A moment bootstrap for the Kondo–Heisenberg model on the tetragonal lattice at n = 1/4

Spin-½ electrons move on an infinite three-dimensional lattice. Each site i also has a localized spin ½, labelled i′. The bond vectors, in the lattice basis, are of two types:
  α (in the layers): (1,0,0), (0,1,0), with t = 1, J′ = 0.2
  β (between layers): (0,0,1), with t = 0.7, J′ = 0.1
Each site has six bonds.

  H = Σ_bonds [−t T_ij + J′ S_i′·S_j′] + Σ_sites J_K S_i·S_i′,

with T_ij = Σ_σ (c†_iσ c_jσ + h.c.), n_i = n_i↑ + n_i↓ and S_i the spin at i. Here J_K = 1.5. There are n = 1/4 electrons per site, and e is the ground-state energy per site. Which families of operators raise the lower bound on e most?

Bounds on e are rounded outwards (lower ones down, upper ones up). Gaps and percentages come from the rounded bounds.

For any operators O_a, the matrix ⟨O_a† O_b⟩ is positive semidefinite. The expectation values (moments) of a ground state averaged over the symmetries of H obey this. So the least energy of all symmetric moments that do, and that have the given density, is a lower bound, which a sum of squares certifies. Sites are named by position, so 100 is the site at (1,0,0). The equation of motion
  [c↑(111), H] = −[c↑(011) + c↑(101) + c↑(121) + c↑(211)] − 0.7 [c↑(110) + c↑(112)] + 0.75(S(111′)·σ c(111))↑
suggests which O to try, with σ the Pauli matrices.

Positive density matrices on single bonds, kept throughout, give e ≥ −1.7352. At that optimum the amplitudes g = ⟨c†_i↑ c_j↑⟩ around the unprimed orbital of a site have Σg² = 6 × 0.124² ≈ 0.092, within Pauli's limit ⟨n↑⟩(1 − ⟨n↑⟩) = 0.125 × 0.875 ≈ 0.109. Operators are taken from windows: those of radius 0 to 2, counted in bonds, around the site 000 hold 1, 7 and 25 sites. Taking as O every c_i and c†_i in the largest window gives −1.5053. That optimum has Σg² = 4 × 0.095² + 2 × 0.090² ≈ 0.052. The orbital is empty, spin up, spin down or doubly occupied with probabilities 0.788, 0.087, 0.087 and 0.038, for which Cauchy–Schwarz allows 0.087(√0.788 + √0.038)² ≈ 0.102. Adding b_iσ = (2n_i,−σ − 1)c_iσ and S_i′ c_i gives −1.4033. With windows of radius 0, 1 and 2 this bound is −1.7352, −1.7347 and −1.4033.

Upper bounds come from trial states. Uncorrelated sites, filled at random so as to minimize just the on-site terms, have energy −0.28125. A Fermi sea among frozen local spins (hardly any net spin) gives e ≤ −1.0410. Separate rods holding 1/2 of the bonds, in matrix-product states of bond dimension 50, give e ≤ −0.8418. A gap is the distance from a lower bound to −1.0410, relative to the energy −0.28125 + 1.0410 ≈ 0.7598 gained over the uncorrelated sites.

Each round now tries every remaining family and keeps the best. One-site operators fill the window of radius 2, and the others that of radius 1, which has 6 bonds. Here a pair i, j is a bond; a triple i, j, k is any three connected sites; l is two bonds from i; ñ_i = n_i − 1. Adjoints and all spin components are included, and an index may be primed. A ground state also has ⟨[H, O]⟩ = 0, which is tried for number-conserving O of low degree whose equation needs no new moments. Trials above a size limit were skipped. Each entry is the rise of the rounded lower bound, in percent of the distance 0.3623 from −1.4033 to the upper bound, and 0 stands for anything under 0.05.
family | new moments at first | round 1 | round 2 | round 3
{n_i, n_i², S_i S_i′, S_i, c†_i c_j} | 311 | 0 | 8.0 | kept
{c_i c_i, c_i c_j} | 42 | 0 | 0 | 0.7
ñ_i c_j | 106 | 0 | 0 | 0.7
S_i c_j | 302 | 3.3 | 6.3 | 4.6
c†_i c_j c_j | 105 | 0 | 0 | 0.1
S_i S_j | 58 | 38.9 | kept | kept
ñ_i ñ_j | 8 | 0 | 0 | 0
{c†_i b_j, b†_i b_j} | 48 | 0 | 0 | 0.5
c†_i c_j c_k | 886 | 0 | 0 | not tried
S_i c_l | 613 | 0 | 0 | 0.3
⟨[H, O]⟩ = 0 | 0 | no equations | no equations | 0.3
Once S_i S_j is in, the gain from {n_i, n_i², S_i S_i′, S_i, c†_i c_j} grows from 0% to 8.0%.

In the ladder each row adds to those above it. The last columns are some uncertified means at one optimum. Sums and limits use their unrounded values.
added | moments | largest matrix | seconds for this solve alone | lower bound | gap | S_i·S_i′ | T_ij on α | S_i′·S_j′ on α | T_ij on β | S_i′·S_j′ on β | Σg² | its Cauchy–Schwarz limit
bonds only | 69 | 10 | <0.1 | −1.7352 | 91% | −0.015 | 0.496 | −0.748 | 0.496 | −0.748 | 0.092 | 0.084
c_i | 88 | 25 | <0.1 | −1.5053 | 61% | −0.098 | 0.379 | −0.695 | 0.360 | −0.695 | 0.052 | 0.102
{b_i, S_i′ c_i} | 202 | 75 | 0.5 | −1.4033 | 48% | −0.020 | 0.392 | −0.745 | 0.311 | −0.736 | 0.051 | 0.109
S_i S_j | 260 | 75 | 0.5 | −1.2624 | 29% | −0.080 | 0.373 | −0.386 | 0.299 | −0.321 | 0.046 | 0.109
{n_i, n_i², S_i S_i′, S_i, c†_i c_j} | 889 | 112 | 3 | −1.2333 | 25% | −0.070 | 0.377 | −0.338 | 0.304 | −0.270 | 0.047 | 0.109
S_i c_j | 1135 | 112 | 3 | −1.2168 | 23% | −0.047 | 0.384 | −0.347 | 0.304 | −0.271 | 0.048 | 0.109
A spin with six neighbours has Σ_j S_i·S_j ≥ −2. In the row 'c_i', the unprimed orbital of a site holds a spin with probability 0.174, which allows −0.348, yet the sum is −0.454. The later rows respect this to 0.01 on that orbital.

From the bound −1.2168 after round 3, leaving out c_i costs 0.2936; S_i S_j costs 0.1747; {b_i, S_i′ c_i} costs 0.0990; {n_i, n_i², S_i S_i′, S_i, c†_i c_j} costs 0.0226; S_i c_j costs 0.0165.

The gap 0.1758 of the best bound splits among the terms of H by the difference of their uncertified means:
term | coefficient per site | mean in the bound | in the best trial state | part of the gap
S_i·S_i′ | 1.5 | −0.0472 | −0.0066 | 0.061
T_ij on α bonds | −2 | 0.3835 | 0.3577 | 0.052
S_i′·S_j′ on α bonds | 0.4 | −0.3471 | −0.2500 | 0.039
T_ij on β bonds | −0.7 | 0.3043 | 0.2726 | 0.022
S_i′·S_j′ on β bonds | 0.1 | −0.2709 | −0.2500 | 0.002

Result: −1.2168 ≤ e ≤ −1.0410, a gap of 23%.